Delsarte–Yudin bounds for 43 pure states on ℂP² with the Riesz repulsion 1/r⁶

N = 43 pure states of a system with 3 levels act as classical particles. Unit vectors x and y have the distance r = √(1 − |⟨x,y⟩|²). The energy E sums 1/r⁶ over all 903 pairs, and E₀ is its minimum.

Bounds are rounded outwards (lower ones down, upper ones up). Gaps come from the printed bounds, and shares of the gap are rounded so that they add up.

With t = |⟨x,y⟩|², a pair has f(t) = 1/(1 − t)³. The zonal polynomials of ℂP² are P₁ = (3t − 1)/2, P₂ = (10t² − 8t + 1)/3, P₃ = (35t³ − 45t² + 15t − 1)/4, P₄ = (126t⁴ − 224t³ + 126t² − 24t + 1)/5, P₅ = (462t⁵ − 1050t⁴ + 840t³ − 280t² + 35t − 1)/6, … By the addition theorem, each structure factor S_k = 1 + (2/43) Σ_pairs P_k(t) is a sum of squares. For h = Σ c_k P_k,
E = 924.5 c₀ − 21.5 h(1) + Σ_pairs (f − h) + 21.5 Σ_(k≥1) c_k S_k,
so E₀ ≥ 924.5 c₀ − 21.5 h(1) if h ≤ f and c₁, c₂, … ≥ 0.

Where should h touch f? The uniform moments are ⟨t^j⟩ = 1/3, 1/6, 1/10, 1/15, 1/21, … If S₁ to S_m vanished, a particle's 42 partners would have Σ t^j = 43⟨t^j⟩ − 1 = 40/3, 37/6, 33/10, 28/15, 22/21, … up to j = m. Rule m, the Gauss or Radau quadrature for these sums, puts w partners at each root t of a polynomial. As f's derivatives are nonnegative, its Hermite interpolant there is an h ≤ f. Each has c_k ≥ 0, and proves E₀ ≥ 21.5 Σ w f. The last column is the rule's own 1 + Σ w P_(m+1)(t), which no real configuration can make negative. All entries are calculated from the unrounded t and w.
m | polynomial | t (w) | f(t) | lower bound | S_(m+1)
1 | 63t − 20 | 0.317 (42) | 3.145 | 2839 | −6.4
2 | t(80t − 37) | 0 (13.17), 0.463 (28.83) | 1.000, 6.440 | 4274 | −3.9
3 | 340t² − 236t + 25 | 0.130 (23.87), 0.564 (18.13) | 1.521, 12.04 | 5473 | −0.74
4 | t(125t² − 95t + 13) | 0 (3.86), 0.179 (21.96), 0.581 (16.18) | 1.000, 1.807, 13.59 | 5666 | 2.1
At m = 5, 245t³ + 45t² − 135t + 17 has a root outside (0, 1). Rule 4 has S₆ = 2.5, S₇ = −1.2, S₈ = 1.6, S₉ = 1.1, S₁₀ = 1.3.

For an explicit h of degree 4, round the nodes to 0, 0.18, 0.18, 0.58, 0.58 (doubled where h is tangent). Calculated unrounded and shown to 4 decimals, f's divided differences are
order 0: 1, 1.8137, 1.8137, 13.4975, 13.4975
order 1: 4.5204, 6.6354, 29.2095, 96.4104
order 2: 11.7499, 56.4352, 168.0024
order 3: 77.0436, 278.9179
order 4: 348.0591
h = 1 + 4.5204t + 11.7499t(t − 0.18) + 77.0436t(t − 0.18)² + 348.0591t(t − 0.18)²(t − 0.58)
= 1 − 1.6391t + 67.9661t² − 250.1319t³ + 348.0591t⁴
= 9.9721 + 41.1782 P₁ + 58.1617 P₂ + 42.1303 P₃ + 13.8119 P₄.
Here f − h = t(t − 0.18)²(t − 0.58)² f⁽⁵⁾(ξ)/120 ≥ 0, h(1) = 165.2542 and E₀ ≥ 5666.

Rule 4 violates S₇ ≥ 0. Linear programs go further, with h ≤ f proved in interval arithmetic.
degree | k > 4 held at S_k ≈ 0 | nearest shells t (w) with w ≥ 0.01, uncertified | lower bound | next S_k ≤ −0.002 (k ≤ 18) | seconds
7 | 7 | 0.05 (8.46), 0.209 (17.81), 0.584 (15.72) | 5691 | – | 0.07

The best of 1000 numerical descents has, numerically, 9 kinds of site, with t from 0.02 to 0.640. Its verified energy gives 5691 ≤ E₀ ≤ 5795. Relative to the upper bound, the gap is 51% at degree 1, 26% at 2, 5.6% at 3, 2.2% at 4 and 1.8% at 7.

Of the remaining gap of 104, Σ (f − h) supplies 62.1% (all shares are uncertified, and from unrounded values). Here the trial's pairs are assigned to the relaxed optimum's nearest shell in t:
r | partners, relaxed | partners, trial | share of gap
0.645 | 15.7 | 16.19 | 50.0%
0.889 | 17.8 | 15.35 | 9.8%
0.975 | 8.46 | 10.47 | 2.3%
The S_k supply 37.9%. Forbidding P_k at degree 7 adds the last column to the relative gap. A 0 means zero within the solvers' tolerance.
k | c_k | relaxed S_k | trial S_k | share of gap | loss
1 | 41.7 | 0 | 1.9×10⁻⁵ | under 0.1% | 78%
2 | 59.2 | 0 | 0.00077 | 1.0% | 44%
3 | 43.4 | 0 | 0.0011 | 1.0% | 24%
4 | 14.7 | 0 | 0.080 | 24.5% | 2.8%
5 | 0 | 2.3 | 2.4 | 0% | 0
6 | 0 | 1.8 | 1.4 | 0% | 0
7 | 1.35 | 0 | 0.40 | 11.4% | 0.44%

No slack term can exceed the gap, so a ground state has every r ≥ 0.42 (by interval bounds on the last f − h; the trial's least is 0.600) and S₁ ≤ 104/(21.5c₁) ≤ 0.12.